The second gap of the optical superlattice 0.8 cos 2x − 1.5 cos 4x

An atom on the infinite line has H = −d²/dx² + V with V = 0.8 cos 2x − 1.5 cos 4x, of period π, in recoil units. Bound the gap between bands 2 and 3.

Bounds are rounded outwards (lower ones down, upper ones up). Percentages, and bounds on the gap for this V, come from the printed numbers.

V is even, so by Floquet theory gap n lies between the levels aₙ and bₙ that grow out of cos nx and sin nx. Here they are a₂ and b₂, of period π. Adding the amplitudes gives V ≥ v = −2.3.

a₂ is the second level among 1, cos 2x, cos 4x, …, where
V × 1 = 0.8 cos 2x − 1.5 cos 4x
V cos 2x = 0.4 − 0.75 cos 2x + 0.4 cos 4x − 0.75 cos 6x
V cos 4x = −0.75 + 0.4 cos 2x + 0.4 cos 6x − 0.75 cos 8x
Twice the mean of f(H − E)g, for f and g up to cos 4x, is the matrix

  [−2E, 0.8, −1.5]
  [0.8, 3.25 − E, 0.4]
  [−1.5, 0.4, 16 − E]

At E = 3.343 its pivots in Gaussian elimination (exact in sign) are −6.69, 0.00272 and −4.87. As two are negative, min–max gives a₂ < 3.343. On the omitted waves H − E ≥ q² + v − E, where q ≥ 6 is the wave number. So the Schur complement is at least the matrix minus Σ uuᵀ/(q² + v − E), with u each wave's column of couplings. For the lower bound take E = 3.323:

omitted | u | denominator
cos 6x | (0, −0.75, 0.4) | 36 − 2.3 − 3.323 = 30.377
cos 8x | (0, 0, −0.75) | 64 − 2.3 − 3.323 = 58.377

The entries that change are
(2, 2): −0.073 − 0.5625/30.377 ≈ −0.09152
(2, 3): 0.4 + 0.3/30.377 ≈ 0.40988
(3, 3): 12.677 − 0.16/30.377 − 0.5625/58.377 ≈ 12.66210

The pivots become −6.65, 0.00478 and 2.00. As only one is negative, a₂ ≥ 3.323.

b₂ is the lowest level among sin 2x, sin 4x, sin 6x, …, where
V sin 2x = 0.75 sin 2x + 0.4 sin 4x − 0.75 sin 6x
V sin 4x = 0.4 sin 2x + 0.4 sin 6x − 0.75 sin 8x
V sin 6x = −0.75 sin 2x + 0.4 sin 4x + 0.4 sin 8x − 0.75 sin 10x
Up to sin 6x the matrix is

  [4.75 − E, 0.4, −0.75]
  [0.4, 16 − E, 0.4]
  [−0.75, 0.4, 36 − E]

At E = 4.718 its pivots are 0.0320, 6.28 and −1.51. As one is negative, b₂ < 4.718. For the lower bound take E = 4.717:

omitted | u | denominator
sin 8x | (0, −0.75, 0.4) | 64 − 2.3 − 4.717 = 56.983
sin 10x | (0, 0, −0.75) | 100 − 2.3 − 4.717 = 92.983

The entries that change are
(2, 2): 11.283 − 0.5625/56.983 ≈ 11.27313
(2, 3): 0.4 + 0.3/56.983 ≈ 0.40526
(3, 3): 31.283 − 0.16/56.983 − 0.5625/92.983 ≈ 31.27414

The pivots become 0.0330, 6.42 and 0.193. As none is negative, b₂ ≥ 4.717.

So 1.374 ≤ b₂ − a₂ ≤ 1.395. With other numbers of waves in each sector:

waves | a₂ | b₂ | uncertainty/gap | time
2 | [3.323, 3.346] | [4.715, 4.736] | 3.2% | 2 ms
3 | [3.323, 3.343] | [4.717115, 4.717144] | 1.4% | 2 ms
4 | [3.324992, 3.325004] | [4.7171164, 4.7171202] | 0.0011% | 2 ms
5 | [3.3249924, 3.3249957] | [4.71711653, 4.71711654] | 0.00024% | 2 ms

The gap therefore lies in [1.39212083, 1.39212414]. Against b₂ ≈ 4.717116532 (from a more precise calculation), the upper bound from three waves, 4.717143242, is 0.000026710 too high and the lower one, 4.717115611, is 0.000000921 too low. Using the smallest denominator throughout would leave it 0.000003202 too low. Aronszajn's projection of V − v on the same waves leaves it 0.000000685 too low.

Perturbatively, a₂ − b₂ is about twice the amplitude for scattering from wave number −2 to 2. Keeping only forward steps:
−2 → 0 → 2: 0.4×0.4/4 ≈ 0.0400
−2 → 2: −0.75
Twice their sum is about −1.42, which is 1.02 times the true value.

Changing one amplitude:

amplitude of cos 4x | a₂ − b₂
1.5 | [1.55, 1.56]
0 | [0.0786, 0.0787]
−0.75 | [−0.658, −0.657]
−1.5 | [−1.40, −1.39]
−3 | [−2.86, −2.85]
−4.5 | [−4.30, −4.29]

The change of sign proves that gap 2 closes for some amplitude between −0.75 and 0.